Energy bounds for the spin-½ XX chain with bonds from the substitution A → AB, B → BABA

An infinite chain has spins Sₙ of length ½ (ħ = 1). A bond of type A adds 0.25 (SˣₙSˣₙ₊₁ + SʸₙSʸₙ₊₁) to H, and one of type B adds SˣₙSˣₙ₊₁ + SʸₙSʸₙ₊₁. The letters are those of the infinite word that A → AB, B → BABA generates. Bound the ground-state energy per site, e.

Bounds are rounded outwards (lower ones down, upper ones up). Gaps come from the printed bounds.

The word begins ABBABABABAABBABAABBABAAB. The letter counts transform by [[1, 2], [1, 2]], with leading eigenvalue 3, so A and B have frequencies 1/2 and 1/2. Counting longer words in the substituted ones gives theirs likewise. Share each term equally among the windows of three spins that hold it. H is the sum of the windows' operators, so e is at least the mean of their lowest levels.

bonds | frequency | operator | lowest level
AA | 1/8 | 0.125 (Sˣ₁Sˣ₂ + Sʸ₁Sʸ₂) + 0.125 (Sˣ₂Sˣ₃ + Sʸ₂Sʸ₃) | −√2/16 ≈ −0.0884
AB | 3/8 | 0.125 (Sˣ₁Sˣ₂ + Sʸ₁Sʸ₂) + 0.5 (Sˣ₂Sˣ₃ + Sʸ₂Sʸ₃) | −√17/16 ≈ −0.2577
BA | 3/8 | 0.5 (Sˣ₁Sˣ₂ + Sʸ₁Sʸ₂) + 0.125 (Sˣ₂Sˣ₃ + Sʸ₂Sʸ₃) | −√17/16 ≈ −0.2577
BB | 1/8 | 0.5 (Sˣ₁Sˣ₂ + Sʸ₁Sʸ₂) + 0.5 (Sˣ₂Sˣ₃ + Sʸ₂Sʸ₃) | −√2/4 ≈ −0.3536

So e ≥ −0.2486.

On four spins equal shares give −0.2504. Shares may depend on the word, if they still add up along the chain. These optimized and rounded ones do better:

bonds | frequency | operator | lowest level
AAB | 1/8 | 0.1 (Sˣ₂Sˣ₃ + Sʸ₂Sʸ₃) + 0.1 (Sˣ₃Sˣ₄ + Sʸ₃Sʸ₄) | −√2/20 ≈ −0.0707
ABA | 1/4 | 0.1 (Sˣ₁Sˣ₂ + Sʸ₁Sʸ₂) + 0.8 (Sˣ₂Sˣ₃ + Sʸ₂Sʸ₃) + 0.05 (Sˣ₃Sˣ₄ + Sʸ₃Sʸ₄) | −√265/40 ≈ −0.4070
ABB | 1/8 | 0.1 (Sˣ₁Sˣ₂ + Sʸ₁Sʸ₂) + 0.5 (Sˣ₂Sˣ₃ + Sʸ₂Sʸ₃) + 0.4 (Sˣ₃Sˣ₄ + Sʸ₃Sʸ₄) | −√2/4 ≈ −0.3536
BAA | 1/8 | 0.1 (Sˣ₁Sˣ₂ + Sʸ₁Sʸ₂) + 0.2 (Sˣ₂Sˣ₃ + Sʸ₂Sʸ₃) + 0.05 (Sˣ₃Sˣ₄ + Sʸ₃Sʸ₄) | −0.125
BAB | 1/4 | 0.1 (Sˣ₁Sˣ₂ + Sʸ₁Sʸ₂) + 0.1 (Sˣ₂Sˣ₃ + Sʸ₂Sʸ₃) + 0.1 (Sˣ₃Sˣ₄ + Sʸ₃Sʸ₄) | −√5/20 ≈ −0.1118
BBA | 1/8 | 0.4 (Sˣ₁Sˣ₂ + Sʸ₁Sʸ₂) + 0.5 (Sˣ₂Sˣ₃ + Sʸ₂Sʸ₃) + 0.05 (Sˣ₃Sˣ₄ + Sʸ₃Sʸ₄) | −√181/40 ≈ −0.3363

So e ≥ −0.2404.

On five spins equal shares give −0.2400. These optimized and rounded ones do better:

bonds | frequency | operator | lowest level
AABA | 1/24 | 0.1 (Sˣ₂Sˣ₃ + Sʸ₂Sʸ₃) + 0.3 (Sˣ₃Sˣ₄ + Sʸ₃Sʸ₄) + 0.05 (Sˣ₄Sˣ₅ + Sʸ₄Sʸ₅) | −3√5/40 ≈ −0.1677
AABB | 1/12 | 0.1 (Sˣ₂Sˣ₃ + Sʸ₂Sʸ₃) + 0.2 (Sˣ₃Sˣ₄ + Sʸ₃Sʸ₄) + 0.1 (Sˣ₄Sˣ₅ + Sʸ₄Sʸ₅) | −√2/10 ≈ −0.1414
ABAA | 1/8 | 0.1 (Sˣ₁Sˣ₂ + Sʸ₁Sʸ₂) + 0.7 (Sˣ₂Sˣ₃ + Sʸ₂Sʸ₃) + 0.2 (Sˣ₃Sˣ₄ + Sʸ₃Sʸ₄) + 0.05 (Sˣ₄Sˣ₅ + Sʸ₄Sʸ₅) | −0.3949
ABAB | 1/8 | 0.1 (Sˣ₁Sˣ₂ + Sʸ₁Sʸ₂) + 0.7 (Sˣ₂Sˣ₃ + Sʸ₂Sʸ₃) + 0.1 (Sˣ₃Sˣ₄ + Sʸ₃Sʸ₄) + 0.1 (Sˣ₄Sˣ₅ + Sʸ₄Sʸ₅) | −(1 + √51)/20 ≈ −0.4071
ABBA | 1/8 | 0.1 (Sˣ₁Sˣ₂ + Sʸ₁Sʸ₂) + 0.6 (Sˣ₂Sˣ₃ + Sʸ₂Sʸ₃) + 0.6 (Sˣ₃Sˣ₄ + Sʸ₃Sʸ₄) + 0.05 (Sˣ₄Sˣ₅ + Sʸ₄Sʸ₅) | −0.4656
BAAB | 1/8 | 0 | 0
BABA | 5/24 | 0.2 (Sˣ₃Sˣ₄ + Sʸ₃Sʸ₄) + 0.05 (Sˣ₄Sˣ₅ + Sʸ₄Sʸ₅) | −√17/40 ≈ −0.1031
BABB | 1/24 | 0.1 (Sˣ₃Sˣ₄ + Sʸ₃Sʸ₄) + 0.1 (Sˣ₄Sˣ₅ + Sʸ₄Sʸ₅) | −√2/20 ≈ −0.0707
BBAB | 1/8 | 0.2 (Sˣ₁Sˣ₂ + Sʸ₁Sʸ₂) + 0.3 (Sˣ₂Sˣ₃ + Sʸ₂Sʸ₃) + 0.1 (Sˣ₃Sˣ₄ + Sʸ₃Sʸ₄) + 0.1 (Sˣ₄Sˣ₅ + Sʸ₄Sʸ₅) | −0.2411

So e ≥ −0.2318.

From above, cut the chain into blocks in symmetrized ground states, so that cut bonds average to zero. For example, open blocks have ground energies −0.125 for A, −0.500 for B, −0.637 for AAB, −0.559 for ABA, −0.800 for ABB and −1.008 for BAB. Optimized cuts give e ≤ −0.197 for blocks of up to 2 spins, −0.2221 for 4, −0.2246 for 6, −0.2253 for 8, −0.2256 for 10, −0.2257 for 12 and −0.2259 for 14. With up to six, the main blocks are BAABB (33% of the spins), ABABB (25%) and ABBAB (17%). After 6 substitutions A and B become blocks of 486 and 972 spins that tile the chain with the frequencies of A and B. On them, matrix-product states of bond dimension 16 have energies of at most −110.20 and −220.25, so the mean energy over the mean length gives e ≤ −0.2266.

In the optimized lower bounds below, each window may pass to the next any operator on their common spins, which can beat the shares printed above. A gap is the distance to −0.2266, as a fraction of |e| ≈ 0.2266.

spins | words | equal shares | gap | optimized | gap | time
3 | 4 | −0.2486 | 9.7% | −0.2486 | 9.7% | 0.1 s
4 | 6 | −0.2504 | 11% | −0.240 | 5.9% | 0.3 s
5 | 9 | −0.2400 | 5.9% | −0.2309 | 1.9% | 1 s
6 | 12 | −0.240 | 5.9% | −0.2291 | 1.1% | 3 s

Hence −0.2291 ≤ e ≤ −0.2266. The lower bound comes from the optimized windows of six spins in this table, by a separate certificate that is not printed.